Interstitial ordering on the fcc lattice, with V₁, V₃, W₁ and W₂

The infinite fcc lattice consists of the integer points (x, y, z) with x + y + z even, with metric R² = x² + y² + z². Each site has an occupation n = 0 or 1, and H = Σ V nᵢnⱼ + Σ W nᵢnⱼnₖ, counting each pair once, with couplings labelled by symmetry class. The particles model guest atoms in the octahedral holes of an fcc host, ignoring any lower symmetry of the host. W₁ acts on every image of the equilateral triangle (0,0,0), (1,1,0), (1,0,1) (8 per site). W₂ acts on every image of the right triangle (0,0,0), (2,0,0), (1,1,0) (12 per site).

class | R² | example | pairs per site
1 | 2 | (0,0,0) to (1,1,0) | 6
3 | 6 | (0,0,0) to (2,1,1) | 12

Bound the least energy per site E₀ at each filling θ from 0 to 1, for (V₁, V₃, W₁, W₂) = (20, 12, 4, −3), (4, 1, 2, −1), (6, 4, 3, −3), (20, 2, −10, −5), (12, 2, −3, −2), (6, 3, −2, −1), (6, 5, −3, −2) and (10, 2, 3, 1).

With spatial averages θ = ⟨n⟩, P = ⟨nᵢnⱼ⟩ and T = ⟨nᵢnⱼnₖ⟩, the energy per site is E = 6V₁P₁ + 12V₃P₃ + 8W₁T₁ + 12W₂T₂. An inequality that holds in every state of a small cluster can be averaged over all the cluster's symmetry images. That makes it a linear constraint on these moments in any configuration, periodic or not. Below, a, b, c, … are the values on a cluster's sites, in order, and brackets give the classes of their pairs. Coexisting domains of two structures attain the chord between their points (θ, E). Kanamori's method proves a chord to be E₀ by writing E minus the chord as a sum of nonnegative terms.

For (20, 12, 4, −3), E = 120P₁ + 144P₃ + 32T₁ − 36T₂. A search of periodic cells suggests these structures, with moments (θ, P₁, P₃, T₁, T₂):
I: the empty lattice; (0, 0, 0, 0, 0); E = 0
II: particles only at (0,0,0), with periods (2,0,0), (0,2,0), (0,0,2) (4-site cell); (1/4, 0, 0, 0, 0); E = 0
III: particles only where z ≡ 0 mod 3 (3-site cell); (1/3, 1/9, 0, 0, 1/9); E = 28/3
IV: particles only where y ≡ 0 mod 2 (2-site cell); (1/2, 1/6, 1/6, 0, 1/6); E = 38
V: vacancies only at (0,0,0), with periods (2,0,0), (0,2,0), (0,0,2) (4-site cell); (3/4, 1/2, 1/2, 1/4, 1/2); E = 122
VI: the full lattice; (1, 1, 1, 1, 1); E = 260

On the right triangle a (0,0,0), b (2,0,0), c (1,1,0) [ac, bc in class 1; abc in T₂], ⟨ac(1−b) + bc(1−a)⟩ = 2P₁ − 2T₂, so L₁ = P₁ − T₂ ≥ 0.
Chord I–II is exact, as E = 36L₁ + 84P₁ + 144P₃ + 32T₁ ≥ 0.
On the tetrahedron a (0,−1,−1), b (2,0,0), c (1,1,0), d (1,0,1) [bc, bd, cd in class 1; ab, ac, ad in 3], the integer N = a+b+c+d has ⟨N⟩ = 4θ and ⟨N²⟩ = 4θ + 6P₁ + 6P₃, so (N−1)(N−2) ≥ 0 gives L₂ = 1 − 4θ + 3P₁ + 3P₃ ≥ 0.
Chord II–III is exact, as E − (112θ − 28) = 36L₁ + 28L₂ + 60P₃ + 32T₁ ≥ 0.
On (1,2,−1), (0,0,0), (2,1,1) [all pairs in class 3], (a+b+c−1)(a+b+c−2) ≥ 0 gives L₃ = 1 − 3θ + 3P₃ ≥ 0.
Chord III–IV is exact, as E − (172θ − 48) = 36L₁ + 28L₂ + 20L₃ + 32T₁ ≥ 0.
On (0,0,0), (1,1,0), (1,0,1) [all pairs in class 1; abc in T₁], L₄ = ⟨(1−a)(1−b)(1−c)⟩ = 1 − 3θ + 3P₁ − T₁ ≥ 0.
On the regular tetrahedron a (0,0,0), b (1,1,0), c (1,0,1), d (0,1,1) [all pairs in class 1], N = a+b+c+d has ⟨N⟩ = 4θ and ⟨N²⟩ = 4θ + 12P₁, so (N−2)(N−3) ≥ 0 gives L₅ = 3 − 8θ + 6P₁ ≥ 0.
On the tetrahedron a (0,−1,−1), b (2,0,0), c (1,1,0), d (1,0,1) [ab, ac, ad in class 3; bcd in T₁], L₆ = ⟨abcd + b(1−a)(1−c)(1−d) + (1−a)(1−b)(1−d) + (1−a)(1−b)(1−c)⟩ = 2 − 5θ + 3P₃ + T₁ ≥ 0.
Chord IV–V is exact, as E − (336θ − 130) = 36L₁ + 16L₄ + 6L₅ + 48L₆ ≥ 0.
On (0,0,0), (2,1,1) [in class 3], L₇ = ⟨(1−a)(1−b)⟩ = 1 − 2θ + P₃ ≥ 0.
On the sites of L₄, ⟨a(1−b)(1−c) + b(1−a)(1−c) + c(1−a)(1−b)⟩ = 3θ − 6P₁ + 3T₁, so L₈ = θ − 2P₁ + T₁ ≥ 0.
Chord V–VI is exact, as E − (552θ − 292) = 36L₁ + 148L₄ + 144L₇ + 180L₈ ≥ 0.

So at chemical potential μ the ground state has θ = 1/4 for 0 < μ < 112, θ = 1/3 for 112 < μ < 172, θ = 1/2 for 172 < μ < 336 and θ = 3/4 for 336 < μ < 552. A linear program at fixed θ also bounds E₀, starting from the range that the one-site moment leaves each term alone (Fréchet's inequalities). The table gives its bound at the θ of II, III, IV and V as larger clusters are admitted, and the worst gap there, relative to the 55/2 by which IV beats a random arrangement with the same θ, which has E = 131/2.

θ | 1/4 | 1/3 | 1/2 | 3/4 | gap
each term alone (Fréchet) | −9 | −12 | −18 | 113 | 204%
plus L on ≤ 3 sites | 0 | 0 | 38 | 122 | 34%
plus L on ≤ 4 sites | 0 | 28/3 | 38 | 122 | 0

For (4, 1, 2, −1), E = 24P₁ + 12P₃ + 16T₁ − 12T₂. The candidates are:
I: θ = 0, E = 0
II: θ = 1/4, E = 0
IV: θ = 1/2, E = 4
V: θ = 3/4, E = 16
VI: θ = 1, E = 40

Chord I–II is exact, as E = 12L₁ + 12P₁ + 12P₃ + 16T₁ ≥ 0.
Chord II–IV is exact, as E − (16θ − 4) = 12L₁ + 4L₂ + 16T₁ ≥ 0.
On the regular tetrahedron a (0,0,0), b (1,1,0), c (1,0,1), d (0,1,1), add these lines, whose means follow the arrows:
  a + b + c + d → 4θ
  −2(ab + ac + ad + bc + bd + cd) → −12P₁
  3(abc + abd + acd + bcd) → 12T₁
Over 2⁴ states the least sum is 0, so L₉ = θ − 3P₁ + 3T₁ ≥ 0.
Chord IV–V is exact, as E − (48θ − 20) = 12L₁ + 4L₅ + 4L₆ + 4L₉ ≥ 0.
Chord V–VI is exact, as E − (96θ − 56) = 12L₁ + 44L₄ + 12L₇ + 60L₈ ≥ 0.
So θ = 1/4 for 0 < μ < 16, θ = 1/2 for 16 < μ < 48 and θ = 3/4 for 48 < μ < 96. At θ = 3/4 the linear program's bound, with Fréchet's inequalities always kept, drops from 16 to 13 without L₁. No other single L matters there.

For (6, 4, 3, −3), E = 36P₁ + 48P₃ + 24T₁ − 36T₂. The candidates are:
I: θ = 0, E = 0
III: θ = 1/3, E = 0
IV: θ = 1/2, E = 8
V: θ = 3/4, E = 30
VI: θ = 1, E = 72

Chord I–III is exact, as E = 36L₁ + 48P₃ + 24T₁ ≥ 0.
Chord III–IV is exact, as E − (48θ − 16) = 36L₁ + 16L₃ + 24T₁ ≥ 0.
Chord IV–V is exact, as E − (88θ − 36) = 36L₁ + (4/3)L₅ + 16L₆ + (8/3)L₉ ≥ 0.
Chord V–VI is exact, as E − (168θ − 96) = 36L₁ + 48L₄ + 48L₇ + 72L₈ ≥ 0.
So θ = 1/3 for 0 < μ < 48, θ = 1/2 for 48 < μ < 88 and θ = 3/4 for 88 < μ < 168. At θ = 3/4 the linear program's bound drops from 30 to 21 without L₁. No other single L matters there.

For (20, 2, −10, −5), E = 120P₁ + 24P₃ − 80T₁ − 60T₂. The candidates are:
I: θ = 0, E = 0
II: θ = 1/4, E = 0
VI: θ = 1, E = 4

On the sites of L₄, ⟨ab(1−c) + ac(1−b) + bc(1−a)⟩ = 3P₁ − 3T₁, so L₁₀ = P₁ − T₁ ≥ 0.
On the tetrahedron a (0,0,0), b (2,0,0), c (1,1,0), d (0,1,1) [ac in 1; bd in 3; abc in T₂; acd in T₁], L₁₁ = ⟨abd(1−c) + ac(1−b)(1−d) + bd(1−a)⟩ = P₁ + P₃ − T₁ − T₂ ≥ 0.
Chord I–II is exact, as E = 40L₁ + 60L₁₀ + 20L₁₁ + 4P₃ ≥ 0.
On the sites of L₉, add:
  −4(a + b + c + d) → −16θ
  4(ab + ac + ad + bc + bd + cd) → 24P₁
  −3(abc + abd + acd + bcd) → −12T₁
Over 2⁴ states the least sum is −4, so L₁₂ = 1 − 4θ + 6P₁ − 3T₁ ≥ 0.
Chord II–VI is exact, as E − ((16/3)θ − 4/3) = 36L₁ + 52L₁₀ + 24L₁₁ + (4/3)L₁₂ ≥ 0.
So θ = 1/4 for 0 < μ < 16/3. At θ = 1/4 the linear program's bound drops from 0 to −9 without L₁, −13/2 without L₁₀ and −5 without L₁₁. No other single L matters there.

For (12, 2, −3, −2), E = 72P₁ + 24P₃ − 24T₁ − 24T₂. The candidates are:
I: θ = 0, E = 0
II: θ = 1/4, E = 0
IV: θ = 1/2, E = 12
VI: θ = 1, E = 48

Chord I–II is exact, as E = 24L₁ + 24L₁₀ + 24P₁ + 24P₃ ≥ 0.
On the tetrahedron a (0,−1,−1), b (2,0,0), c (1,1,0), d (1,0,1) [bc, bd, cd in 1; ab, ac, ad in 3; bcd in T₁], L₁₃ = ⟨abd + abc + acd(1−b) + (1−a)(1−b)(1−c)(1−d)⟩ = 1 − 4θ + 3P₁ + 3P₃ − T₁ ≥ 0.
On a (0,0,0), b (2,0,0), c (1,1,0), d (1,0,1), e (0,1,1), add:
  −2(b + c + d + e) → −8θ
  2(bc + bd + cd + ce + de) + ac + ad → 12P₁
  2be → 2P₃
  −(ace + ade) − 2(bcd + cde) → −6T₁
  −(abc + abd) → −2T₂
Over 2⁵ states the least sum is −2, so L₁₄ = 1 − 4θ + 6P₁ + P₃ − 3T₁ − T₂ ≥ 0.
Chord II–IV is exact, as E − (48θ − 12) = 18L₁ + 6L₁₃ + 6L₁₄ ≥ 0.
On the tetrahedron a (0,0,0), b (2,0,0), c (1,1,0), d (0,1,1) [ac, bc, cd in 1; bd in 3; abc in T₂; acd in T₁], L₁₅ = ⟨a(1−b)(1−d) + bcd(1−a) + (1−a)(1−b)(1−c)(1−d)⟩ = 1 − 3θ + 3P₁ + P₃ − T₁ − T₂ ≥ 0.
Chord IV–VI is exact, as E − (72θ − 24) = 24L₁₅ ≥ 0.
So θ = 1/4 for 0 < μ < 48 and θ = 1/2 for 48 < μ < 72.

For (6, 3, −2, −1), E = 36P₁ + 36P₃ − 16T₁ − 12T₂. The candidates are:
I: θ = 0, E = 0
II: θ = 1/4, E = 0
III: θ = 1/3, E = 8/3
IV: θ = 1/2, E = 10
VII: vacancies only where z ≡ 0 mod 3 (3-site cell); (2/3, 4/9, 1/3, 1/3, 1/3); E = 56/3
VI: θ = 1, E = 44

Chord I–II is exact, as E = 12L₁ + 16L₁₀ + 8P₁ + 36P₃ ≥ 0.
Chord II–III is exact, as E − (32θ − 8) = 4L₂ + 12L₁₁ + 4L₁₃ ≥ 0.
On a (0,1,−1), b (0,0,0), c (2,0,0), d (1,1,0), e (1,0,1), f (0,1,1), g (1,2,1), add:
  −(a + c + d + g) → −4θ
  ad + bd + cd + de + df + dg → 6P₁
  ac + ag + cg → 3P₃
  −(abd + cde + dfg) → −3T₁
  −(adf + bcd + deg) → −3T₂
Over 2⁷ states the least sum is −1, so L₁₆ = 1 − 4θ + 6P₁ + 3P₃ − 3T₁ − 3T₂ ≥ 0.
Chord III–IV is exact, as E − (44θ − 12) = 4L₃ + 4L₁₃ + 4L₁₆ ≥ 0.
Chord IV–VII is exact, as E − (52θ − 16) = 6L₃ + 2L₆ + 2L₁₂ + 4L₁₆ ≥ 0.
Chord VII–VI is exact, as E − (76θ − 32) = 4L₄ + 24L₇ + 4L₁₆ ≥ 0.
So θ = 1/4 for 0 < μ < 32, θ = 1/3 for 32 < μ < 44, θ = 1/2 for 44 < μ < 52 and θ = 2/3 for 52 < μ < 76. At θ = 2/3 the linear program's bound drops from 56/3 to 55/3 without L₁₆. No other single L matters there.

For (6, 5, −3, −2), E = 36P₁ + 60P₃ − 24T₁ − 24T₂. The candidates are:
I: θ = 0, E = 0
II: θ = 1/4, E = 0
III: θ = 1/3, E = 4/3
VIII: particles only where z ≡ 0, 1 mod 4 (4-site cell); (1/2, 1/3, 1/6, 1/4, 1/4); E = 10
VII: θ = 2/3, E = 20
VI: θ = 1, E = 48

Chord I–II is exact, as E = 12L₁ + 12L₁₀ + 12L₁₁ + 48P₃ ≥ 0.
Chord II–III is exact, as E − (16θ − 4) = 4L₂ + 24L₁₁ + 24P₃ ≥ 0.
Chord III–VIII is exact, as E − (52θ − 16) = 12L₃ + 12L₁₁ + 4L₁₆ ≥ 0.
On the centred triangle a (0,1,−1), b (−1,−1,0), c (0,0,0), d (1,0,1) [ac, bc, cd in 1; ab, ad, bd in 3], N = a+b−c+d has ⟨N⟩ = 2θ and ⟨N²⟩ = 4θ − 6P₁ + 6P₃, so (N−1)(N−2) ≥ 0 gives L₁₇ = 1 − θ − 3P₁ + 3P₃ ≥ 0.
Chord VIII–VII is exact, as E − (60θ − 20) = 8L₃ + 8L₁₆ + 4L₁₇ ≥ 0.
Chord VII–VI is exact, as E − (84θ − 36) = 24L₇ + 8L₁₆ + 4L₁₇ ≥ 0.
So θ = 1/4 for 0 < μ < 16, θ = 1/3 for 16 < μ < 52, θ = 1/2 for 52 < μ < 60 and θ = 2/3 for 60 < μ < 84. At θ = 2/3 the linear program's bound drops from 20 to 56/3 without L₁₇. No other single L matters there.

For (10, 2, 3, 1), E = 60P₁ + 24P₃ + 24T₁ + 12T₂. The candidates are:
I: θ = 0, E = 0
II: θ = 1/4, E = 0
IX: particles only at (0,0,0), (1,1,0), (1,1,2), with periods (2,2,0), (2,0,2), (0,2,2) (8-site cell); (3/8, 1/12, 1/12, 0, 1/24); E = 15/2
IV: θ = 1/2, E = 16
X: vacancies only at (0,0,0), (1,0,1), (1,0,3), with periods (2,2,0), (2,0,2), (0,2,2) (8-site cell); (5/8, 1/3, 1/3, 1/8, 1/4); E = 34
V: θ = 3/4, E = 54
XI: vacancies only at (0,0,0), with periods (2,2,0), (2,0,2), (0,2,2) (8-site cell); (7/8, 3/4, 3/4, 5/8, 5/8); E = 171/2
VI: θ = 1, E = 120

Chord I–II is exact, as E = 60P₁ + 24P₃ + 24T₁ + 12T₂ ≥ 0.
On a (1,−1,0), b (0,0,0), c (2,0,0), d (1,1,0), e (1,0,1), f (0,1,1), add:
  −(a + b + c + d) − 2(e + f) → −8θ
  2ef + ae + be + bf + ce + de + df → 8P₁
  af + cf → 2P₃
  −(bef + def) → −2T₁
  abc + abd + acd + bcd → 4T₂
Over 2⁶ states the least sum is −2, so L₁₈ = 1 − 4θ + 4P₁ + P₃ − T₁ + 2T₂ ≥ 0.
Chord II–IX is exact, as E − (60θ − 15) = 6L₂ + 3L₁₂ + 6L₁₈ + 39T₁ ≥ 0.
On a (1,−1,0), b (0,0,0), c (2,0,0), d (1,1,0), e (0,−1,1), f (1,0,1), g (0,1,1), add:
  −(a + d + e + f + g) − 2c → −7θ
  ac + cd + cf − bf → 2P₁
  ag + ce + cg + de → 4P₃
  abf + aef + bdf + bef + bfg + dfg → 6T₁
  adf + bcf + efg → 3T₂
Over 2⁷ states the least sum is −2, so L₁₉ = 2 − 7θ + 2P₁ + 4P₃ + 6T₁ + 3T₂ ≥ 0.
Chord IX–IV is exact, as E − (68θ − 18) = (8/3)L₂ + (22/3)L₁₂ + 4L₁₉ + 22T₁ ≥ 0.
On a (1,0,−1), b (1,−1,0), c (0,0,0), d (2,0,0), e (1,1,0), f (0,−1,1), g (1,0,1), k (0,1,1), add:
  −2(a + b + d + e) − 4(c + g) − 6(f + k) → −28θ
  4cg + 3(cf + ck + fg + gk) + bf + ek − (ac + bc + bg + ce + dg + eg) → 12P₁
  af + ak + bk + df + dk + ef → 6P₃
  2fk − (ag + cd) → 0, in a further class 2, with R² = 4
  abc + ace + bdg + deg − 2(cfg + cgk) → 0
  abg + acd + adg + aeg + bcd + bce + beg + cde − (cfk + fgk) → 6T₂
Over 2⁸ states the least sum is −10, so L₂₀ = 5 − 14θ + 6P₁ + 3P₃ + 3T₂ ≥ 0.
Chord IV–X is exact, as E − (144θ − 56) = (28/3)L₅ + 4L₆ + (20/3)L₉ + 4L₂₀ ≥ 0.
On the sites of L₁₆, add:
  −(b + e + f) − 3(a + c + g) → −12θ
  −2(bd + de + df) → −6P₁
  ac + ae + ag + bg + cf + cg → 6P₃
  abd + bde + bdf + cde + def + dfg → 6T₁
  adf + bcd + deg → 3T₂
Over 2⁷ states the least sum is −6, so L₂₁ = 2 − 4θ − 2P₁ + 2P₃ + 2T₁ + T₂ ≥ 0.
Chord X–V is exact, as E − (160θ − 66) = 14L₅ + 12L₂₁ ≥ 0.
On the sites of L₂₀, add:
  3c + g − 2(f + k) → 0
  −(ab + ae + bc + bf + bg + ce + dg + eg + ek + fg + gk) − 2(ad + bd + cf + cg + ck + de) − 3ac → −26P₁
  af + ak + bk + df + dk + ef → 6P₃
  abc + abd + ace + ade + bcf + bdg + bfg + cek + cfg + cgk + deg + egk → 12T₁
  acd + acg + bde + cfk → 4T₂
Over 2⁸ states the least sum is −5, so L₂₂ = 5 − 26P₁ + 6P₃ + 12T₁ + 4T₂ ≥ 0.
Chord V–XI is exact, as E − (252θ − 135) = 114L₄ + 6L₇ + 102L₈ + 3L₂₂ ≥ 0.
On the sites of L₁, L₂₃ = ⟨c(1−a)(1−b)⟩ = θ − 2P₁ + T₂ ≥ 0.
Chord XI–VI is exact, as E − (276θ − 156) = 132L₄ + 24L₇ + 156L₈ + 12L₂₃ ≥ 0.
So θ = 1/4 for 0 < μ < 60, θ = 3/8 for 60 < μ < 68, θ = 1/2 for 68 < μ < 144, θ = 5/8 for 144 < μ < 160, θ = 3/4 for 160 < μ < 252 and θ = 7/8 for 252 < μ < 276.

The searches whose results were kept took 1 s, with candidate clusters and inequalities already listed.